Mean-field theory and entanglement in the XY model on a star with five arms

Each site has a spin ½ with Pauli matrices X, Y, Z, and a string is a product of these. Is the lowest energy of a product of single-site states also a lower bound on the lowest eigenvalue E₀?
  (a) H = X₁X₂ + X₁X₃ + X₁X₄ + X₁X₅ + X₁X₆ + 2Y₁Y₂ + 2Y₁Y₃ + 2Y₁Y₄ + 2Y₁Y₅ + 2Y₁Y₆
  (b) H = −2X₁X₂ − 3X₁X₃ − 2X₁X₄ − 3X₁X₅ − 3X₁X₆ − 4Y₁Y₂ − 4Y₁Y₃ − 4Y₁Y₄ − 4Y₁Y₅ − 4Y₁Y₆

Bounds are rounded outwards (lower ones down, upper ones up). Percentages come from the rounded numbers as printed.

(a) Such a product, with Bloch vectors (xᵢ, yᵢ, zᵢ), has the energy E = x₁x₂ + x₁x₃ + x₁x₄ + x₁x₅ + x₁x₆ + 2y₁y₂ + 2y₁y₃ + 2y₁y₄ + 2y₁y₅ + 2y₁y₆. Each vector has length at most 1, so with one Lagrange multiplier for each site,
  L = 10(x₁² + y₁²) + 2(x₂² + y₂²) + 2(x₃² + y₃²) + 2(x₄² + y₄²) + 2(x₅² + y₅²) + 2(x₆² + y₆²) ≤ 20,
and completing the squares gives
  2E + L = 2(y₁ + y₂)² + 2(y₁ + y₃)² + 2(y₁ + y₄)² + 2(y₁ + y₅)² + 2(y₁ + y₆)² + (1/2)(x₁ + 2x₂)² + (1/2)(x₁ + 2x₃)² + (1/2)(x₁ + 2x₄)² + (1/2)(x₁ + 2x₅)² + (1/2)(x₁ + 2x₆)² + (15/2)x₁².
So every product of single-site states, and every mixture of them, has E ≥ −10.

Now allow entanglement, and take these blocks side by side (unnormalized, with Z = 1 on ↑):
  3i|↑↑↑⟩ − 4|↑↑↓⟩ − 4|↑↓↑⟩ − 4i|↑↓↓⟩ + 4|↓↑↑⟩ + 4i|↓↑↓⟩ + 4i|↓↓↑⟩ − 3|↓↓↓⟩ on sites 1, 3 and 4, with ⟨X₁⟩ = 0, ⟨Y₁⟩ = ⟨Y₁Y₃⟩ = ⟨Y₁Y₄⟩ = −56/57, ⟨X₁X₃⟩ = ⟨X₁X₄⟩ = −8/57
  |↑⟩ + i|↓⟩ on site 2, with ⟨X₂⟩ = 0, ⟨Y₂⟩ = 1
  |↑⟩ + i|↓⟩ on site 5, with ⟨X₅⟩ = 0, ⟨Y₅⟩ = 1
  |↑⟩ + i|↓⟩ on site 6, with ⟨X₆⟩ = 0, ⟨Y₆⟩ = 1
A term's mean is the product of its parts' means in the blocks. This gives ⟨H⟩ = −8/57 − 8/57 + 2·(−56/57) + 2·(−56/57) + 2·(−56/57) + 2·(−56/57) + 2·(−56/57) = −192/19 ≤ −10.1052. That is 1.1% deeper than the bound on products. So mean-field theory gives no lower bound, and every ground state is entangled.

On any set of mutually anticommuting strings P, Σ⟨P⟩² ≤ 1, because the operator Σ⟨P⟩P has the mean Σ⟨P⟩² and squares to that same number. These inequalities can be added with weights. The weighted sets
  1 × {X₁X₃, Y₁Y₂}
  1 × {X₁X₄, Y₁Y₃}
  1 × {X₁X₂, Y₁Y₄}
  1 × {X₁X₆, Y₁Y₅}
  1 × {X₁X₅, Y₁Y₆}
add up to ⟨X₁X₂⟩² + ⟨X₁X₃⟩² + ⟨X₁X₄⟩² + ⟨X₁X₅⟩² + ⟨X₁X₆⟩² + ⟨Y₁Y₂⟩² + ⟨Y₁Y₃⟩² + ⟨Y₁Y₄⟩² + ⟨Y₁Y₅⟩² + ⟨Y₁Y₆⟩² ≤ 5. By Cauchy–Schwarz, with each squared coupling divided by its coefficient in that sum,
  ⟨H⟩² ≤ 5·(1 + 1 + 1 + 1 + 1 + 4 + 4 + 4 + 4 + 4) = 125,
so all states have ⟨H⟩ ≥ −5√5 ≥ −11.1804.

Hence −11.1804 ≤ E₀ ≤ −10.1052, a gap of 11% of the trial energy's depth below the spectrum's mean (at 0). Numerically (uncertified) E₀ ≈ −10.3370, so the lower bound has 78% of the slack.

(b) Here E = −2x₁x₂ − 3x₁x₃ − 2x₁x₄ − 3x₁x₅ − 3x₁x₆ − 4y₁y₂ − 4y₁y₃ − 4y₁y₄ − 4y₁y₅ − 4y₁y₆. With
  L = 20(x₁² + y₁²) + 4(x₂² + y₂²) + 4(x₃² + y₃²) + 4(x₄² + y₄²) + 4(x₅² + y₅²) + 4(x₆² + y₆²) ≤ 40,
we have
  2E + L = 4(−y₁ + y₂)² + 4(−y₁ + y₃)² + 4(−y₁ + y₄)² + 4(−y₁ + y₅)² + 4(y₁ − y₆)² + (−x₁ + 2x₂)² + (−x₁ + 2x₄)² + (1/4)(−3x₁ + 4x₃)² + (1/4)(−3x₁ + 4x₅)² + (1/4)(−3x₁ + 4x₆)² + (45/4)x₁².
So every product of single-site states has E ≥ −20.

Now allow entanglement, and start from the uniform mixture with Y₁Y₂ = Y₁Y₃ = Y₁Y₄ = Y₁Y₅ = Y₁Y₆ = 1. With c = cos θ and s = sin θ, U = exp(iθG/2) has U†PU = cP + i·sPG if P anticommutes with G. Apply U in turn for
  G = Z₁X₃Y₄, c₁ = 40/41, s₁ = 9/41
  G = Z₁Y₃X₅, c₂ = 40/41, s₂ = 9/41
  G = Z₁Y₃X₆, c₃ = 40/41, s₃ = 9/41
Only products of the fixed strings have nonzero means in the starting state, so ⟨X₁X₂⟩ = ⟨X₁X₄⟩ = 0, ⟨X₁X₃⟩ = s₁ = 9/41, ⟨X₁X₅⟩ = s₂c₃ = 360/1681, ⟨X₁X₆⟩ = c₂s₃ = 360/1681, ⟨Y₁Y₂⟩ = ⟨Y₁Y₄⟩ = c₁c₂c₃ = 64000/68921, ⟨Y₁Y₃⟩ = c₂c₃ = 1600/1681, ⟨Y₁Y₅⟩ = c₁c₃ = 1600/1681, ⟨Y₁Y₆⟩ = c₁c₂ = 1600/1681. This gives ⟨H⟩ = −3·(9/41) − 3·(360/1681) − 3·(360/1681) − 4·(64000/68921) − 4·(1600/1681) − 4·(64000/68921) − 4·(1600/1681) − 4·(1600/1681) ≤ −20.7940. That is 4.0% deeper than the bound on products, so the ground state is entangled.

The weighted sets
  6 × {X₁X₃, Y₁Y₂}
  1 × {X₁X₂, Y₁Y₃}
  5 × {X₁X₄, Y₁Y₃}
  3 × {X₁X₂, Y₁Y₄}
  1 × {X₁X₃, Y₁Y₄}
  1 × {X₁X₅, Y₁Y₄}
  1 × {X₁X₆, Y₁Y₄}
  6 × {X₁X₆, Y₁Y₅}
  6 × {X₁X₅, Y₁Y₆}
add up to 4⟨X₁X₂⟩² + 7⟨X₁X₃⟩² + 5⟨X₁X₄⟩² + 7⟨X₁X₅⟩² + 7⟨X₁X₆⟩² + 6⟨Y₁Y₂⟩² + 6⟨Y₁Y₃⟩² + 6⟨Y₁Y₄⟩² + 6⟨Y₁Y₅⟩² + 6⟨Y₁Y₆⟩² ≤ 30. By Cauchy–Schwarz,
  ⟨H⟩² ≤ 30·(4/4 + 9/7 + 4/5 + 9/7 + 9/7 + 16/6 + 16/6 + 16/6 + 16/6 + 16/6) = 3988/7,
so all states have ⟨H⟩ ≥ −23.8687.

Hence −23.8687 ≤ E₀ ≤ −20.7940, a gap of 15% of the trial energy's depth below the spectrum's mean (at 0). Numerically E₀ ≈ −21.2620, so the lower bound has 85% of the slack.